Weighted clusters for the spin-1/2 XXZ model in a field on the simplex-decorated hyperhoneycomb lattice, J = (0.8, 1, 0.5, 0.8), Δ = 2, h = 2

Spins 1/2 sit on the infinite hyperhoneycomb lattice with every site replaced by a fully connected group of sites, one for each of its bonds. Its 3D cell has twelve sites (A1 to A8, B1 to B4), and B4(0,0,−1) is B4 shifted by (0,0,−1) cells. Each cell's 18 bonds form four symmetry classes:
class 1, J₁ = 0.8: A1–B1, A2–B2, A3–B1, A4–B3, A5–B3, A6–B4, A7–B2, A8–B4 (making three-site paths)
class 2, J₂ = 1: A1–A3, A2–A7, A4–A5, A6–A8 (making dimers)
class 3, J₃ = 0.5: B1–B3, B2–B4(0,0,−1) (making dimers)
class 4, J₄ = 0.8: A1–A2, A3–A7(0,1,0), A4–A6, A5–A8(−1,0,0) (making dimers)
H = Σ J (SˣᵢSˣⱼ + SʸᵢSʸⱼ + Δ SᶻᵢSᶻⱼ) − h Σ Sᶻᵢ counts each bond once, with Δ = 2, h = 2 and ħ = 1. Bound the ground-state energy per site, e.

Bounds are rounded outwards (lower ones down, upper ones up), and the levels in the term-by-term sum down. Unless stated otherwise, gaps and percentages come from the printed numbers.

Let t₁, t₂, t₃, t₄ be the means of ⟨SˣSˣ + SʸSʸ⟩ over each class, z₁, z₂, z₃, z₄ those of ⟨SᶻSᶻ⟩ over each class and m(A), m(B) those of ⟨Sᶻ⟩ over each letter's sites. Then e = (8/15)t₁ + (1/3)t₂ + (1/12)t₃ + (4/15)t₄ + (16/15)z₁ + (2/3)z₂ + (1/6)z₃ + (8/15)z₄ − (4/3)m(A) − (2/3)m(B). Let each bond take the field (10/13)|J| from an A site and (20/21)|J| from a B site. One bond splits by its total Sᶻ, with levels −0.4 ± √(0.4² + (20/273)²), −394/1365, 1486/1365 in class 1; −1, 0, −7/26, 33/26 in class 2; −0.5, 0, −19/84, 61/84 in class 3; −0.8, 0, −14/65, 66/65 in class 4. Term by term, e ≥ −(2/3) × 0.8067 − (1/3) × 1 − (1/6) × 0.5 − (1/3) × 0.8 > −1.2212.

Any state bounds e from above. These repeat a unit along the given cell vectors, perhaps with commuting or disjoint gates on top, so that interval arithmetic can evaluate them on the infinite lattice.
optimized unit | repeated by | e ≤
twelve unentangled spins | (1,0,0) (0,1,0) (0,0,1) | −0.5916
twelve spins with 18 commuting gates exp(−iθSᶻSᶻ), one a bond, in local axes | (1,0,0) (0,1,0) (0,0,1) | −0.6859
two 12-site clusters | (1,1,0) (1,0,−1) (1,−1,0) | −0.6954
one 12-site cluster joined by three 4-site gates | (1,0,0) (0,1,0) (0,0,1) | −0.7018

For Anderson's cluster bound, spread one cell's total couplings, 6.4 for t₁, 4 for t₂, 1 for t₃, 3.2 for t₄, 12.8 for z₁, 8 for z₂, 2 for z₃, 6.4 for z₄, −16 for m(A) and −8 for m(B), over the matching terms in a cluster, to make an operator W. Averaged over its symmetry copies, ⟨W⟩ = 12e in the ground state, so e ≥ λ/12 for its lowest eigenvalue λ. The weights can be tuned, and other terms added with weights that cancel over equivalent places, since neither changes that average. These are five of 38 clusters tried with tuned weights, each the best trade-off of bound and simplicity in its size range, except IV, picked as a weaker contrast:
I, A1 with its three neighbours and three further sites: A1, A3, B1, A2, B2, A7, B3
II, A1 with its three neighbours and five further sites: A1, A3, B1, A2, B2, A7, A7(0,1,0), B3, A3(0,−1,0)
III, B1 with its three neighbours and eight further sites: B1, B3, A1, A3, A2, A7(0,1,0), A7, A2(0,1,0), B2, B2(0,1,0), A1(0,1,0), A3(0,−1,0)
IV, a triangle with its three neighbours and six further sites: A1, A3, B1, B3, A2, A7(0,1,0), A7, A2(0,1,0), A1(0,1,0), A3(0,−1,0), B1(0,1,0), B1(0,−1,0)
V, a triangle with its three neighbours and eight further sites: A1, A3, B1, B3, A2, A7(0,1,0), B2, B2(0,1,0), A7, A2(0,1,0), B4(0,0,−1), B4(0,1,−1), A1(0,1,0), A3(0,−1,0)

The table has certified lower bounds on e, with the number of free weights in brackets. The gap is from a row's best bound to the best trial state's energy, relative to that energy's magnitude, 0.7018.
cluster | sites | bonds by class | equal weights | tuned weights | added pair terms | added three-site terms | gap | seconds
I | 7 | 4+2+1+1 | −0.8675 | −0.7299 (13) | −0.7285 (21) | −0.7282 (67) | 3.8% | 0.8
II | 9 | 4+2+1+3 | −0.8826 | −0.7208 (19) | −0.7198 (43) | −0.7163 (191) | 2.1% | 14
III | 12 | 6+3+1+4 | −0.8460 | −0.7153 (13) | −0.7146 (29) | −0.7125 (141) | 1.5% | 47
IV | 12 | 4+3+1+4 | −0.8631 | −0.7269 (11) | −0.7218 (25) | −0.7166 (97) | 2.1% | 36
V | 14 | 6+3+3+4 | −0.8494 | −0.7141 (16) | −0.7133 (46) | not run | 1.6% | 37
On III, tuned weights close 91% of the gap from −0.8460, added pair terms 0.49% and added three-site terms 1.5%.

Number the sites of I from 1 to 7. Each row's terms share its weight evenly.
for | terms | equal weight | mean in a ground state of that W | tuned weight
t₁ | 1–3 | 1.6 | −0.085 | 2.45
t₁ | 2–3 | 1.6 | −0.253 | 1.17
t₁ | 4–5 | 1.6 | −0.168 | 1.93
t₁ | 5–6 | 1.6 | 0.036 | 0.85
t₂ | 1–2 | 2 | 0.012 | 2.1
t₂ | 4–6 | 2 | −0.164 | 1.9
t₃ | 3–7 | 1 | −0.150 | 1
t₄ | 1–4 | 3.2 | −0.312 | 3.2
z₁ | 1–3 | 3.2 | −0.154 | 7.3
z₁ | 2–3 | 3.2 | −0.230 | 0.75
z₁ | 4–5 | 3.2 | −0.171 | 4.72
z₁ | 5–6 | 3.2 | 0.214 | 0.03
z₂ | 1–2 | 4 | 0.153 | 4.56
z₂ | 4–6 | 4 | −0.169 | 3.44
z₃ | 3–7 | 2 | −0.207 | 2
z₄ | 1–4 | 6.4 | −0.213 | 6.4
m(A) | 1 | −4 | 0.365 | −7.04
m(A) | 2 | −4 | 0.426 | −1.83
m(A) | 4 | −4 | −0.304 | −5.68
m(A) | 6 | −4 | 0.466 | −1.45
m(B) | 3 | −8/3 | −0.388 | −4.74
m(B) | 5 | −8/3 | 0.461 | −2.03
m(B) | 7 | −8/3 | 0.473 | −1.23
Equal weights let m(A) be −0.304 on site 4 but 0.466 on the equivalent site 6. Tuning gives these two terms the weights −5.7 and −1.5, and both means become 0.081 in a mixture of the tuned W's lowest states. For total Sᶻ = −1/2, 1/2, 3/2, 5/2, 7/2, W's lowest levels are −8.4192, −8.7612, −8.7616, −8.7251, −4.7000, and no other sector goes below the least of them. With these rounded weights, interval Cholesky factorization proves W ≥ −8.7617, so e ≥ −0.7302. The table's −0.7299 comes from a separate certificate, with the weights tuned to seven decimals.

That optimum still tells apart operators that the lattice makes equivalent. Added terms equalize the sets (a) and (b) in turn, each the best of up to four tried, using two of the eight further free weights.
set | added terms | mean just before its turn | weight
(a) | SˣSˣ + SʸSʸ on 1–7 | −0.005 | −0.18
(a) | SˣSˣ + SʸSʸ on 2–7 | 0.129 | 0.18
(b) | Sᶻ₁Sᶻ₇ | 0.030 | 0.17
(b) | Sᶻ₂Sᶻ₇ | −0.002 | −0.17
The 23 earlier weights are now 2.35, 1.4, 1.82, 0.83, 2.17, 1.83, 1, 3.2, 6.85, 1.56, 4.4, −0.01, 4.63, 3.37, 2, 6.4, −6.85, −2.19, −5.5, −1.46, −4.88, −1.92, −1.2. With this rounding, W ≥ −8.7441, so e ≥ −0.7287, a gain of 0.0015. With unrounded weights, the two steps bring 81% and 19% of the gain. The table's −0.7285 comes from a separate certificate, with all 21 free weights tuned to seven decimals.

The best lower bound is the table's entry for III with added three-site terms, whose certificate isn't printed. So −0.7125 ≤ e ≤ −0.7018, which is 0.1102 to 0.1209 below the unentangled state's −0.5916. Diagonalizing 12 sites with periods (1,0,0) (0,1,0) (0,0,1) gives an uncertified −0.7188, which the lower bound rules out for the infinite lattice.
uncertified mean | optimum of cluster III | best trial state | difference × coefficient in e
t₁ | −0.0880 | −0.1179 | −0.0159
t₂ | −0.2230 | −0.1869 | 0.0120
t₃ | −0.0691 | −0.0175 | 0.0043
t₄ | −0.1979 | −0.1406 | 0.0153
z₁ | −0.0054 | −0.0292 | −0.0254
z₂ | −0.1395 | −0.1660 | −0.0177
z₃ | 0.1401 | 0.1290 | −0.0019
z₄ | −0.1377 | −0.1577 | −0.0107
m(A) | 0.0935 | 0.0645 | 0.0387
m(B) | 0.3887 | 0.3711 | 0.0117
The last column adds up to 0.0104, which differs from cluster III's gap of 0.0107 owing to rounding.

Retuning cluster III, without added terms, at other values of h gives these bounds, beside some of its uncertified means:
h | e ≥ | m(A) | m(B)
0.5 | −0.5063 | 0.03 | 0.02
1 | −0.5462 | 0.07 | 0.29
1.5 | −0.6265 | 0.07 | 0.36
2.5 | −0.8252 | 0.14 | 0.47
3 | −0.9619 | 0.22 | 0.49
4 | −1.3917 | 0.50 | 0.50
Used as a trial state at another h, the original ground state has energy e + (−(2/3)m(A) − (1/3)m(B))(h − 2), which can't be below that row's bound. Since e ≤ −0.7018, h = 2.5 gives (2/3)m(A) + (1/3)m(B) ≤ (−0.8252 + 0.7018)/(−0.5) ≤ 0.247 and h = 1 gives (2/3)m(A) + (1/3)m(B) ≥ (−0.5462 + 0.7018)/1 ≥ 0.155.